The hyperfine ground state of a trapped electron with 38 nuclei

A spin 1/2, S₁, has H = Σ A S₁·I (model values, MHz) with 6 × ²³Na (I = 3/2, A = 60), 6 × ¹⁹F (I = 1/2, A = 12), 6 × ³⁵Cl (I = 3/2, A = 5), 8 × ³⁹K (I = 3/2, A = 3) and 12 × ³⁹K (I = 3/2, A = 1). Bound the lowest energy E₀.

Bounds are rounded outwards (lower ones down, upper ones up), term by term in the sums for δ. Errors come from the printed bounds.

E₀ is at least the sum of the minima of H's parts, and for spins a ≤ b a dot product lies between −a(b+1) and ab. Nucleus by nucleus, E₀ ≥ −6×60×(1/2)×(3/2 + 1) − 6×12×(1/2)×(1/2 + 1) − 6×5×(1/2)×(3/2 + 1) − 8×3×(1/2)×(3/2 + 1) − 12×1×(1/2)×(3/2 + 1) = −586.5.

Call the groups' total spins S₂ to S₆. A star of bonds has no sign problem, so by Perron–Frobenius the ground state has each at its largest size, K = 6×3/2 = 9 for S₂, 6×1/2 = 3 for S₃, 6×3/2 = 9 for S₄, 8×3/2 = 12 for S₅ and 12×3/2 = 18 for S₆. Lieb–Mattis gives its total spin, S = |9 + 3 + 9 + 12 + 18 − 1/2| = 101/2. The collinear state gives E₀ ≤ −(1/2)×(60×9 + 12×3 + 5×9 + 3×12 + 1×18) = −337.5, and group by group E₀ ≥ −60×(1/2)×(9 + 1) − 12×(1/2)×(3 + 1) − 5×(1/2)×(9 + 1) − 3×(1/2)×(12 + 1) − 1×(1/2)×(18 + 1) = −378.

Slice the couplings into nested layers, each with one coupling to a sum of spins S(…):
  48 S₁·S₂ ≥ −48×(1/2)×(9 + 1) = −240
  7 S₁·S(2,3) ≥ −7×(1/2)×(12 + 1) = −45.5
  2 S₁·S(2,3,4) ≥ −2×(1/2)×(21 + 1) = −22
  2 S₁·S(2,3,4,5) ≥ −2×(1/2)×(33 + 1) = −34
  S₁·S(2…6) ≥ −1×(1/2)×(51 + 1) = −26
So E₀ ≥ −367.5.

For spin 1/2 and A > 0 the ground state has every group up and the central spin down, mixed with single flip-flops. Its energy is −ΣAK/2 − δ, where the secular equation reads δ = Σ A²K/(2ΣAK + 2δ − A). Here 2ΣAK = 1350 and A²K = 60²×9 = 32400, 12²×3 = 432, 5²×9 = 225, 3²×12 = 108, 1²×18 = 18. The right side falls with δ, so upper and lower bounds alternate, starting from half the largest A:
  δ ≤ 30 gives δ ≥ 32400/1350 + 432/1398 + 225/1405 + 108/1407 + 18/1409 ≥ 24 + 0.3 + 0.16 + 0.07 + 0.01 = 24.54
  δ ≥ 24.54 gives δ ≤ 32400/1339.08 + 432/1387.08 + 225/1394.08 + 108/1396.08 + 18/1398.08 ≤ 24.2 + 0.32 + 0.17 + 0.08 + 0.02 = 24.79
  δ ≤ 24.79 gives δ ≥ 32400/1339.58 + 432/1387.58 + 225/1394.58 + 108/1396.58 + 18/1398.58 ≥ 24.186 + 0.311 + 0.161 + 0.077 + 0.012 = 24.747
  δ ≥ 24.747 gives δ ≤ 32400/1339.494 + 432/1387.494 + 225/1394.494 + 108/1396.494 + 18/1398.494 ≤ 24.189 + 0.312 + 0.162 + 0.078 + 0.013 = 24.754
So E₀ ≥ −(1350/4 + 24.754) = −362.254, and E₀ ≤ −362.247.

From above, couple spins of sizes a and b to c (a ⊗ b → c), step by step. In a coupled state Sᵢ acts as gᵢS(X) (projection theorem), with g = 1 at first. Joining X to Y adds the energy G times the product S(X)·S(Y), where G = Σ A gᵢgⱼ over the bonds between them:
  Align S(3,4,5,6) to 42: g = 1/14 for spin 3, 3/14 for spin 9, 2/7 for spin 12 and 3/7 for spin 18.
  S₁ with S₂, 1/2 ⊗ 9 → 17/2: product (80.75 − 0.75 − 90)/2 = −5, G = 60, energy −300; g scales by (0.75 − 5)/80.75 = −1/19 and 20/19.
  S(1,2) with S(3,4,5,6), 17/2 ⊗ 42 → 101/2: product (2600.75 − 80.75 − 1806)/2 = 357, G = 12×(−1/19)×(1/14) + 5×(−1/19)×(3/14) + 3×(−1/19)×(2/7) + 1×(−1/19)×(3/7) = −45/266, energy −2295/38.
So E₀ ≤ −300 − 2295/38 = −13695/38, with S = 101/2.

Diagonalizing 6 states certifies −362.2510 ≤ E₀ ≤ −362.2509 MHz. Measured from the upper end, and relative to the 24.7509 that it gains below the collinear state, the errors are 906% for nuclei, 64% for groups, 21% for layers, 0.013% for δ's lower bound on E₀ and 7.5% for the coupled state. At total Sᶻ = 101/2, ⟨Sᶻ⟩ ≈ −0.464 for S₁, 8.965 for S₂, 3.000 for S₃, 9.000 for S₄, 12.000 for S₅ and 18.000 for S₆, which add up to it apart from rounding.